Saturation field of competing exchange on the honeycomb lattice with third-neighbour bonds, J = (−1, 0.5)

Spins 1/2 sit on the infinite honeycomb lattice with third-neighbour bonds. Its 2D cell has two sites (A1, A2), and A2(−1,0) is A2 shifted by (−1,0) cells. Each cell's six bonds form two symmetry classes:
class 1, J₁ = −1: A1–A2, A1–A2(−1,0), A1–A2(0,−1) (first neighbours, making a connected net)
class 2, J₂ = 0.5: A1–A2(1,−1), A1–A2(−1,1), A1–A2(−1,−1) (third neighbours, making separate nets)
H = Σ J Sᵢ·Sⱼ − h Σ Sᶻᵢ counts each bond once, with ħ = 1. Bound h*, the least h at which the fully polarized state is a ground state.

Bounds are rounded outwards (lower ones down, upper ones up), and a tiny safety margin can shift even round values. Gaps and percentages come from the printed bounds.

Let p₁, p₂ average the singlet projector Π = 1/4 − S·S by class, and n average ν = 1/2 − Sᶻ. A cell's energy exceeds the polarized state's by 3p₁ − 1.5 p₂ + 2hn. Since 0 ≤ Πᵢⱼ ≤ νᵢ + νⱼ, and the antiferromagnetic couplings sum to 1.5 at A1, h* ≤ 1.5.

Give a magnon, or one flipped spin, the amplitudes u = 1, 1 on A1, A2, changing sign with each step along the second axis. A bond's Π is then (Δu)²/2, and by class Σ(Δu)² is 4 and 3 × 2² = 12. So h* ≥ (−4 + 0.5 × 12)/(2 × 2) = 1/2 = 0.5.

Each of these optimized states lies below the polarized one for h under its entry, by interval arithmetic.
state | h* ≥
two magnons over 3000 nearby relative positions, with Bloch phases (0°, 0°) per cell | 0.543
three magnons over 9000 nearby relative positions, with Bloch phases (180°, 180°) per cell | 0.534
four magnons over 12000 nearby relative positions, with Bloch phases (0°, 0°) per cell | 0.543
four unentangled spins, repeated by (1,0) (1,−2), with n = 0.03 | 0.485
one 16-site cluster, repeated by (2,−2) (1,3), with n = 0.19 | 0.527
one 16-site cluster joined by four 4-site gates, repeated by (2,−2) (1,3), with n = 0.25 | 0.552

Spread the coefficients of 3p₁ − 1.5 p₂ + 2hn over a cluster to make an operator W, perhaps with added terms whose weights cancel over equivalent places. If W ≥ 0, then summing its symmetry copies shows that no state lies below the polarized one, so h* ≤ h. Here are six of 49 clusters tried with tuned weights, each the best trade-off of bound and simplicity in its size range, except V, picked as a weaker contrast:
I, a square with one of its 14 neighbours: A1, A2, A1(1,−1), A2(1,−1), A1(1,0)
II, a hexagon with one of its 17 neighbours: A1, A2(−1,0), A1(0,1), A2(1,0), A1(1,0), A2(0,−1), A2
III, a hexagon with three of its 17 neighbours: A1, A2(−1,0), A1(0,1), A2(1,0), A1(1,0), A2(0,−1), A2, A2(0,1), A1(1,1)
IV, a square with eight of its 14 neighbours: A1, A2, A1(1,0), A2(0,−1), A1(1,−1), A2(1,−1), A1(0,1), A2(−1,0), A1(−1,1), A2(−1,1), A1(0,−1), A2(1,0)
V, a class-2 hexagon with six of its 24 neighbours: A1, A2(1,−1), A1(2,0), A2(1,1), A1(0,2), A2(−1,1), A2, A1(1,0), A1(0,1), A2(1,0), A2(0,1), A1(1,1)
VI, a square with eight of its 14 neighbours and two further sites: A1, A2, A1(1,0), A2(0,−1), A1(1,−1), A2(1,−1), A1(0,1), A2(−1,0), A1(−1,1), A2(−1,1), A1(0,−1), A2(1,0), A1(2,−1), A2(1,−2)
The table has the best h at which a search by Newton's method certified each, to 0.001, with the number of free weights in brackets.
cluster | sites | equal weights | tuned weights | added pair terms | added three-site terms | gap relative to 0.552 | seconds
I | 5 | 1.465 | 1.036 (3) | 1.010 (9) | 1.001 (22) | 81% | 0.4
II | 7 | 1.896 | 0.950 (13) | 0.916 (43) | 0.875 (136) | 59% | 2
III | 9 | 1.206 | 0.891 (11) | 0.828 (39) | not run | 50% | 3
IV | 12 | 1.051 | 0.812 (16) | 0.756 (72) | not run | 37% | 16
V | 12 | 1.387 | 0.831 (3) | 0.790 (9) | not run | 43% | 4
VI | 14 | 1.247 | 0.784 (20) | not run | not run | 42% | 14

At h = 0.84, number the sites of V from 1 to 12 and share out these weights evenly:
Π, class 1, total 3: 1.47 over 1–7, 2–8, 3–10, 4–12, 5–11, 6–9; 1.53 over 7–8, 7–9, 8–10, 9–11, 10–12, 11–12
Π, class 2, total −1.5: −0.78 over 1–2, 1–6, 2–3, 3–4, 4–5, 5–6; −0.72 over 7–12, 8–11, 9–10
ν, total 1.68: 1.02 over 1, 2, 3, 4, 5, 6; 0.66 over 7, 8, 9, 10, 11, 12
With 1 to 6 flipped spins, W's lowest levels are 0.0025, 0.023, 0.026, 0.0056, 0.0059, 0.088, and no other sector of flipped spins goes below the least of them. Interval Cholesky factorization proves W ≥ 0.0024 outside the polarized state, where it vanishes, so h* ≤ 0.84. The table's 0.831 comes from a separate certificate at that h, with the weights tuned to seven decimals.

The best upper bound is the table's entry for IV with added pair terms, whose certificate isn't printed. So 0.552 ≤ h* ≤ 0.756. Cluster IV closes 78% of the distance from 1.5 to 0.552. The softest single magnon found would put the threshold at 0.500, which the state of one 16-site cluster joined by four 4-site gates proves too low by at least 0.052.